Quantum free energy of a crystal with the L1₀ structure at T = 1/10

An infinite crystal has lattice vectors (1, 1, 0), (1, −1, 0) and (0, 0, 2), with A of mass 2 at (0, 0, 0) and B of mass 1 at (1, 0, 1). Each pair along a unit vector n has energy ½κ(n·(u − u′))² in its displacements, with κ = 2 at distance √2 and κ = 1 at distance 2. With ħ and Boltzmann's constant 1, bound W, the excess of the quantum over the classical free energy per mode.

Bounds are rounded outwards (lower ones down, upper ones up), and the gaps between them come from the printed numbers.

W is the mean of g = T ln(sinh y/y), y = 5√x, over the eigenvalues x = ω² of D, the matrix of force constants with each row divided by the mass of its site. As a sum of T ln(1 + x/ν²) over Matsubara frequencies ν, g(x) has derivatives of alternating sign. Since (a − b)² ≤ 2a² + 2b² for each spring, x is at most twice the highest ω² of one atom with the rest clamped, so x ≤ 20.

Site A has four springs of 2 to mass 2, eight springs of 2 to mass 1 and six springs of 1 to mass 2, so its own block of D has eigenvalues 5, 5, 5 and it adds to tr D² 3×5² + 4×1 + 8×2 + 6×1/4 = 193/2.
Site B has eight springs of 2 to mass 2, four springs of 2 to mass 1 and six springs of 1 to mass 1, so its own block of D has eigenvalues 10, 10, 10 and it adds to tr D² 3×10² + 8×2 + 4×4 + 6×1 = 338.

For k = 0, 1, …, the moments mₖ = ⟨xᵏ⟩ begin 1, 15/2, 869/12, 3249/4, 159099/16, 2054525/16, 164966509/96, 755461877/32. The means of (20 − x)xᵏ begin 25/2, 931/12, 7633/12, 100821/16, 1127455/16, 81576491/96.

A Gauss, Radau or Lobatto rule replaces the spectrum by a few weighted nodes with the same moments up to order K, fixing none, one or both ends of x's range as nodes. The others are the roots of a polynomial that is orthogonal under the weight which vanishes at those ends. The rule integrates a Hermite interpolant of g, whose remainder has one sign, so rules with a node at 0 give lower bounds and the others upper bounds.
K = 1: Lobatto gives (5/8) g(0) + (3/8) g(20), so W ≥ 0.696.
   Gauss gives g(15/2), so W ≤ 1.039.
K = 2: Radau gives (194/869) g(0) + (675/869) g(869/90), so W ≥ 0.939.
   Radau gives 0.90623 g(931/150) + (194/2069) g(20) ≈ 0.8375 + 0.1740, so W ≤ 1.012.
K = 3: Lobatto gives 0.1519 g(0) + 0.80185 g(7633/931) + 0.04629 g(20) ≈ 0 + 0.8790 + 0.0859, so W ≥ 0.964.
   Gauss, from the roots of 2328x² − 38754x + 122069, gives 0.6003 g(4.219) + 0.39968 g(12.428) ≈ 0.4351 + 0.5621, so W ≤ 0.998.
K = 4: Radau, from the roots of 488276x² − 9076158x + 34755057, gives 0.05879 g(0) + 0.6306 g(5.395) + 0.31060 g(13.193) ≈ 0 + 0.5340 + 0.4525, so W ≥ 0.9865.
   Radau, from the roots of 1112756x² − 16944158x + 48542297, gives 0.52999 g(3.8263) + 0.45681 g(11.401) + 0.01320 g(20) ≈ 0.36076 + 0.61045 + 0.02450, so W ≤ 0.9958.

Gaps are relative to the last row's midpoint, W ≈ 0.993, and some odd K are skipped.
K | W ≥ | W ≤ | gap/W
5 | 0.9892 | 0.9943 | 0.51%
6 | 0.9916 | 0.9940 | 0.24%
7 | 0.9921 | 0.9936 | 0.15%
8 | 0.99273 | 0.99347 | 0.075%
10 | 0.99306 | 0.99333 | 0.027%
12 | 0.99317 | 0.99328 | 0.011%
These rules and 12 exact moments took 0.4 s. The Wigner–Kirkwood series begins with about 3.125 − 25.14 + 447.7 − 10276 ≈ −9850, with growing terms. Over a range of T, K = 8 gives:
T | W ≥ | W ≤
2/5 | 0.578180 | 0.578184
1/5 | 0.80949 | 0.80964
1/10 | 0.99273 | 0.99347
1/20 | 1.1185 | 1.1201
1/40 | 1.1985 | 1.2007

Doubling the mass of every A changes the moments to 1, 25/4, 955/16, 21505/32, 2079243/256, …, and K = 12 then gives 0.85246 ≤ W′ ≤ 0.85263. The reduced isotopic partition-function ratio r per A has ln r = 6(W − W′)/T, so 8.432 ≤ ln r ≤ 8.450, where Bigeleisen and Mayer's first-order formula gives 31.3.